He₂³⁺ at a bond length of 0.6 in a trap, lowest σu state: a lower bound from the local energy, built term by term

An electron moves around two fixed nuclei on the z axis: A, of charge 2, at z = −0.3, and B, of charge 2, at z = 0.3. Its distances are a from A, b from B and r from the origin. A harmonic trap of frequency 6 is centred on the origin. E is the lowest level with angular momentum 0 about the z axis that is odd in z. In atomic units, without the constant Coulomb energy between A and B,
  H = −∇²/2 + V, with V = −2/a − 2/b + 18r².
A large variational calculation gives E ≈ 5.5795 (computed). The task is to prove a lower bound without a basis set.

Use the prolate spheroidal coordinates λ = 5(a + b)/3 and μ = 5(a − b)/3, and let p = λ² − μ², so that λ ≥ 1, −1 ≤ μ ≤ 1 and V = 81(−1 + λ² + μ²)/50 − 40λ/(3p). The lowest state is unique and has no nodes beyond those that its symmetry forces, so it is χ times a function of λ and μ that is even in μ, where χ = z. As ∇²χ = 0, ∇²(χf) = χΔf, where Δf = ∇²f + 2∇χ·∇f/χ. Then
  |∇λ|² = 100(λ² − 1)/(9p), |∇μ|² = 100(1 − μ²)/(9p), ∇λ·∇μ = 0, Δλ = 400λ/(9p) − 200/(9λp), Δμ = 200/(9μp) − 400μ/(9p).

The local energy of φ = χ exp(−S) is
  W = Hφ/φ = V + ΔS/2 − |∇S|²/2.
For any state ψ of this form, integration by parts gives ⟨ψ|H − W|ψ⟩ = ∫|∇ψ − ψ∇φ/φ|²/2 ≥ 0, so E ≥ inf W (Barta's inequality). Here S must be finite inside the region. It may have cusps, but no kink across a surface, which would add a delta function to W. W is concave in the coefficients of S, so optimizing them is a convex problem with one constraint for each configuration, and only a few constraints are active. Adding a multiple of f to S changes W at the rate Δf/2 − ∇S·∇f. It can raise the best bound by at most its coefficient times the sum of these rates, weighted by the active constraints' Lagrange multipliers. Limits are for ε → 0⁺. Where W diverges, the constraint is that its leading coefficient is not negative, and the rates are those of that coefficient. The rates use the printed coefficients. Multipliers and optimized values are only computed. The multipliers add up to 1, apart from those where W diverges, and negligible ones are left out. “Proved” means that W ≥ the bound, with its denominators cleared, was verified rigorously for all configurations by Bernstein subdivision. Proved bounds are rounded down, and the gaps and their percentages come from the bounds and E as printed.

Start with S = αλ, for which
  W = −100α/(9λp) − 50α²(λ² − 1)/(9p) + 81(−1 + λ² + μ²)/50 + 40(5α − 3)λ/(9p).
With α = 1.5, E ≥ 3.2 is proved, which leaves a gap of 2.4 to the computed E.
At the optimum, the active constraints are:
  (1) λ = 1.77, μ = 0 (in the midplane): multiplier 0.94
  (2) λ = 1, μ = 0 (between A and B, in the midplane): W = 100α/9 − 40/3, multiplier 0.06
Constraint (1) lies on μ = 0, where
  W = −100α/(9λ³) − 50α²(λ² − 1)/(9λ²) + 40(5α − 3)/(9λ) + 81(λ² − 1)/50.

Each new term comes from a scan of simple ones, with constants sized from the variational wave function. Every candidate in turn is added, with all the coefficients roughly optimized, and one is picked by how much of the gap it closes, with a penalty for a long Δf. The other candidates shown are sampled afterwards, favouring those that gain, but leaving out any that beat it or nearly tie. Pairs of the candidates shown are tried too, though some may be skipped. A pair is kept only if it looks clearly better than those tried that include the term picked and have no tiny coefficient. The search also tries dropping a term that it added earlier, or changing any constant in it. These tries are reported only when they are adopted.

Round 1. About 45 candidates are tried for a term βf, including these:
  f = ln(λ), Δf = 100(3 − 1/λ²)/(9p).
  f = μ², Δf = 200(3 − 5μ²)/(9p).
  f = λμ⁴, Δf = 200(10λμ² − μ⁴/λ − 12λμ⁴)/(9p).
  f = μ⁴/λ, Δf = 1000(2μ²/λ − 3μ⁴/λ)/(9p).
  f = λ/(5 + λ), Δf = (−200/(λ(5 + λ)) + 400λ/(5 + λ) + 200(2 − 3λ²)/(5 + λ)² + 200(λ³ − λ)/(5 + λ)³)/(9p).
With all the coefficients optimized again:
  f | rates at (1), (2) | weighted sum | best β | bound
  ln(λ) | −1.7, 11 | −0.94 | −0.14 | 3.30
  μ² | 11, 33 | 12 | 0.073 | 4.06
  λμ⁴ | 0, 0 | 0 | no gain (meaning under about 1% of what is left to gain)
  μ⁴/λ | 0, 0 | 0 | no gain
  λ/(5 + λ) | −0.21, 1.5 | −0.11 | −3.0 | 3.39
Keep μ², so that S = αλ + βμ².
With β = 0.073 and α = 1.4, E ≥ 4.05 is proved, which leaves a gap of 1.5.
At the optimum, the active constraints are:
  (1) λ = 1.77, μ = 1 (on the axis, 0.23 from B): multiplier 0.5
  (2) λ = 1.77, μ = 0 (in the midplane): multiplier 0.5
Constraint (1) lies on μ = 1, where
  W = −50α²/9 + 81λ²/50 − 100α/(9λ(λ² − 1)) − 200β/(9(λ² − 1)) + 40(5α − 3)λ/(9(λ² − 1)).

Round 2. About 40 candidates are tried for a term γf, including these:
  f = ln(5 + λ), Δf = (−200/(λ(5 + λ)) + 400λ/(5 + λ) − 100(λ² − 1)/(5 + λ)²)/(9p).
  f = ln(λ² + μ²), Δf = 200(2 + 3λ² + 3μ²)/(9(λ² + μ²)²).
  f = λμ⁴.
  f = 1/(2 + μ) + 1/(2 − μ), Δf = −800(12 − 19μ² + μ⁴)/(9(λ² − μ²)(μ² − 4)³).
  f = ln(1 + λ²), Δf = (200(5λ² − 3)/(1 + λ²) + 400(λ² − λ⁴)/(1 + λ²)²)/(9p).
  f = ln(2 − μ²), Δf = (200(5μ² − 3)/(2 − μ²) + 400(μ⁴ − μ²)/(2 − μ²)²)/(9p).
  f = μ²/λ, Δf = 200(1/λ − 2μ²/λ)/(3p).
With all the coefficients optimized again:
  f | rates at (1), (2) | weighted sum | best γ | bound
  ln(5 + λ) | −0.13, −0.088 | −0.11 | −8.1 | 4.60
  ln(λ² + μ²) | −4.0, 0.94 | −1.5 | −0.020 | 4.08
  λμ⁴ | −37, 0 | −19 | −0.0055 | 4.16
  1/(2 + μ) + 1/(2 − μ) | −4.6, 2.7 | −0.95 | −0.11 | 4.15
  ln(1 + λ²) | −1.4, −0.98 | −1.2 | −0.95 | 4.86
  ln(2 − μ²) | 10, −5.3 | 2.4 | 0.045 | 4.15
  μ²/λ | −3.9, 6.0 | 1.1 | 0.037 | 4.09
Keep ln(1 + λ²), so that S = αλ + βμ² + γ ln(1 + λ²).
With γ = −0.9, β = 0.087 and α = 2.28, E ≥ 4.82 is proved, which leaves a gap of 0.76.
At the optimum, the active constraints are:
  (1) λ = 2.12, μ = 1 (on the axis, 0.34 from B): multiplier 0.76
  (2) λ = 1, μ = 0 (between A and B, in the midplane): W = 100α/9 + 100β/3 + 100γ/9 − 40/3, multiplier 0.24
  (3) λ = 1 + ε, μ = 1 (at B): εW → 50α/9 − 100β/9 + 50γ/9 − 20/3, multiplier 0.29

Round 3. About 35 candidates are tried for a term δf, including these:
  f = μ⁶, Δf = 200(7μ⁴ − 9μ⁶)/(3p).
  f = ln(λ).
  f = ln(3 + λ²), Δf = (200(5λ² − 3)/(3 + λ²) + 400(λ² − λ⁴)/(3 + λ²)²)/(9p).
  f = ln(λ² + μ²).
  f = λμ⁴.
With all the coefficients optimized again:
  f | rates at (1), (2), (3) | weighted sum | best δ | bound
  μ⁶ | −19, 0, −33 | −24 | −0.0062 | 4.97
  ln(λ) | −3.9, 11, 5.6 | 1.3 | 0.46 | 5.21
  ln(3 + λ²) | −3.5, 5.6, 2.8 | −0.50 | −1.2 | 5.31
  ln(λ² + μ²) | −6.8, 56, 0 | 8.3 | no gain
  λμ⁴ | −33, 0, −17 | −30 | −0.010 | 4.94
Keep ln(3 + λ²), so that S = αλ + βμ² + γ ln(1 + λ²) + δ ln(3 + λ²).
With δ = −1.2, γ = −1.15, β = 0.095 and α = 3.174, E ≥ 5.29 is proved, which leaves a gap of 0.29.
At the optimum, the active constraints are:
  (1) λ = 2.3, μ = 1 (on the axis, 0.39 from B): multiplier 0.51
  (2) λ = 1.3, μ = 0 (in the midplane): multiplier 0.35
  (3) λ = 1.3, μ = 1 (on the axis, 0.090 from B): multiplier 0.14

Round 4. Try other constants in the term ln(1 + λ²), written as ln(k + λ²):
  k = 0.2: 5.386
  k = 0.5: 5.352
  k = 5: 5.273
Keep k = 0.2, so that S = αλ + βμ² + γ ln(0.2 + λ²) + δ ln(3 + λ²).
With δ = −2.8, γ = −0.53, β = 0.097 and α = 3.679, E ≥ 5.377 is proved, which leaves a gap of 0.20.
At the optimum, the active constraints are:
  (1) λ = 1.46, μ = 0 (in the midplane): multiplier 0.4594
  (2) λ = 2.47, μ = 1 (on the axis, 0.44 from B): multiplier 0.39
  (3) λ = 1.45, μ = 1 (on the axis, 0.14 from B): multiplier 0.15
  (4) λ = 2.5, μ = 0 (in the midplane): multiplier 0.0006
  (5) λ = 1 + ε, μ = 1 (at B): εW → 50α/9 − 100β/9 + 250γ/27 + 25δ/9 − 20/3, multiplier 0.21

Round 5. About 30 candidates are tried for a term ηf, including these:
  f = 1/(2 + μ) + 1/(2 − μ).
  f = ln(2 − μ²).
  f = μ²/λ², Δf = 200(3/λ² − μ²/λ⁴ − 6μ²/λ²)/(9p).
  f = ln(λ² + μ²).
With all the coefficients optimized again:
  f | rates at (1), (2), (3), (4), (5) | weighted sum | best η | bound
  1/(2 + μ) + 1/(2 − μ) | 3.9, −1.9, −9.0, 1.3, −4.9 | −1.3 | −0.099 | 5.505
  ln(2 − μ²) | −7.8, 4.4, 20, −2.7, 11 | 3.4 | 0.043 | 5.498
  μ²/λ² | 7.3, 1.4, −6.3, 0.85, −22 | −1.7 | no gain
  ln(λ² + μ²) | 9.0, −8.3, −1.7, −7.2, 0 | 0.64 | no gain
Keep 1/(2 + μ) + 1/(2 − μ), so that S = αλ + βμ² + γ ln(0.2 + λ²) + δ ln(3 + λ²) + η(1/(2 + μ) + 1/(2 − μ)).
With η = −0.1, δ = −2.8, γ = −0.54, β = 0.1307 and α = 3.679, E ≥ 5.502 is proved, which leaves a gap of 0.078.

So far, S = 3.679λ + 0.1307μ² − 0.54 ln(0.2 + λ²) − 2.8 ln(3 + λ²) − 0.1(1/(2 + μ) + 1/(2 − μ))
gives E ≥ 5.502. The gap is 3.3% of the first one. Optimized, all the terms give 5.505, and leaving out one that was added earlier would give:
  without μ²: 5.00
  without ln(0.2 + λ²): 4.17
  without ln(3 + λ²): 4.53

The search went further. Those steps are left out, as each gained little or was not proved, but they did lead to a better bound. The best one proved is E ≥ 5.512, which leaves a gap of 0.068, and comes from
  S = 3.6803λ + 0.1468μ² − 0.542 ln(0.2 + λ²) − 2.8 ln(3 + λ²) − 0.16(1/(2 + μ) + 1/(2 − μ)) + 0.004μ⁶.